A ±J spin glass on the kagome lattice, repeating every 27 sites

The infinite kagome lattice consists of the integer points (x, y) with x and y not both even, with metric R² = x² + xy + y². Spins σ = ±1 have H = −Σ J σσ′, with bonds on the pairs at R² = 1. The couplings have periods (6,0) and (0,6). A cell's sites are a (1,0), b (3,0), c (5,0), d (0,1), e (1,1), f (2,1), g (3,1), h (4,1), i (5,1), j (1,2), k (3,2), l (5,2), m (0,3), n (1,3), o (2,3), p (3,3), q (4,3), r (5,3), s (1,4), t (3,4), u (5,4), v (0,5), w (1,5), x (2,5), y (3,5), z (4,5), A (5,5). Two letters name a bond, which may cross into the next cell. Unless listed, J = 1.

Sample 1: J = −1 on ae, bg, di, dl, il, ko, lr, ns, op, sv, sw, tx, xy.
Sample 2: J = −1 on fg, jn, lq, os, pq, ty, uA, vA.
Sample 3: J = −1 on bg, ch, ci, cv, ej, fg, hi, jn, ns, os, qr, sv, ty, uA.
Sample 4: J = −1 on ae, ax, bg, by, cA, di, fj, hi, jn, kp, lq, ns, op, pq, qr, sw.

Bound each sample's ground-state energy per cell, E₀, over all configurations of the infinite lattice.

Per cell, E = −S + 2W, where S is the sum of the strengths |J|, and W is that sum over the broken (positive) terms. A loop with a negative product of J is frustrated: it must break a bond. If such loops are weighted so that those through each term add to at most its strength, their total weight is at most W. Those tried here repeat no letter, and loops must close in the infinite lattice.

Sample 1 has S = 54. Its shortest candidates have 3 terms (ade, bfg, dil, lqr, nos), and the best weights give W ≥ 5. Breaking ad, bf, di, lq, no in every cell would pay for these, but gives bghcAz no break. Allowing up to 6, 7, 8, 9, 10, 11 terms (10, 39, 107, 193, 271, 431 candidates) gives 6, 6, 6, 6, 13/2, 7.
The certificate puts weight 1 on ade, dil, lqr, awvsopqtyx, bghicvAuzy, bfjmnokhcAz, efgkptxwsnj. So E₀ ≥ −54 + 2·7 = −40.
Setting σ = +1 only on a, d, l, o, s, w, x breaks bg, de, dl, lq, no, sw, vw, so W = 7 and E₀ = −40. The shortest loops proved 71% of W. A ground state can break terms with spare strength only at zero density, and here these are mr, mu, ru.

Sample 2 has S = 54. Its shortest candidates have 3 terms (bfg, cvA, jmn, lqr, nos, pqt, txy, uzA), and the best weights give W ≥ 8.
The certificate puts weight 1 on bfg, cvA, jmn, lqr, nos, pqt, txy, uzA. So E₀ ≥ −54 + 2·8 = −38.
Setting σ = +1 on the whole cell breaks fg, jn, lq, os, pq, ty, uA, vA, so W = 8 and E₀ = −38.

Sample 3 has S = 54. Its shortest candidates have 3 terms (chi, cvA, efj, jmn, lqr, svw, txy, uzA), and the best weights give W ≥ 8.
The certificate puts weight 1 on chi, cvA, efj, jmn, lqr, svw, txy, uzA. So E₀ ≥ −54 + 2·8 = −38.
Setting σ = +1 only on c, g, h, k, n, o, p, q, t, A breaks ch, ej, lq, mn, sv, tx, vA, zA, so W = 8 and E₀ = −38.

Sample 4 has S = 54. Its shortest candidates have 3 terms (ade, awx, bfg, byz, chi, cvA, dil, efj, jmn, nos, pqt, svw), and the best weights give W ≥ 12.
The certificate puts weight 1 on ade, awx, bfg, byz, chi, cvA, dil, efj, jmn, nos, pqt, svw. So E₀ ≥ −54 + 2·12 = −30.
Setting σ = +1 only on b, d, e, j, l, m, p, r, s, u, v, z, A breaks ad, ax, bf, cv, ef, hi, il, mn, os, pt, vw, yz, so W = 12 and E₀ = −30. Strength is spare on gh, gk, hk, ko, kp, lq, lr, mr, mu, op, qr, ru, tx, ty, uz, uA, xy, zA.

All this took 0.4 s, with the cell's loops already listed.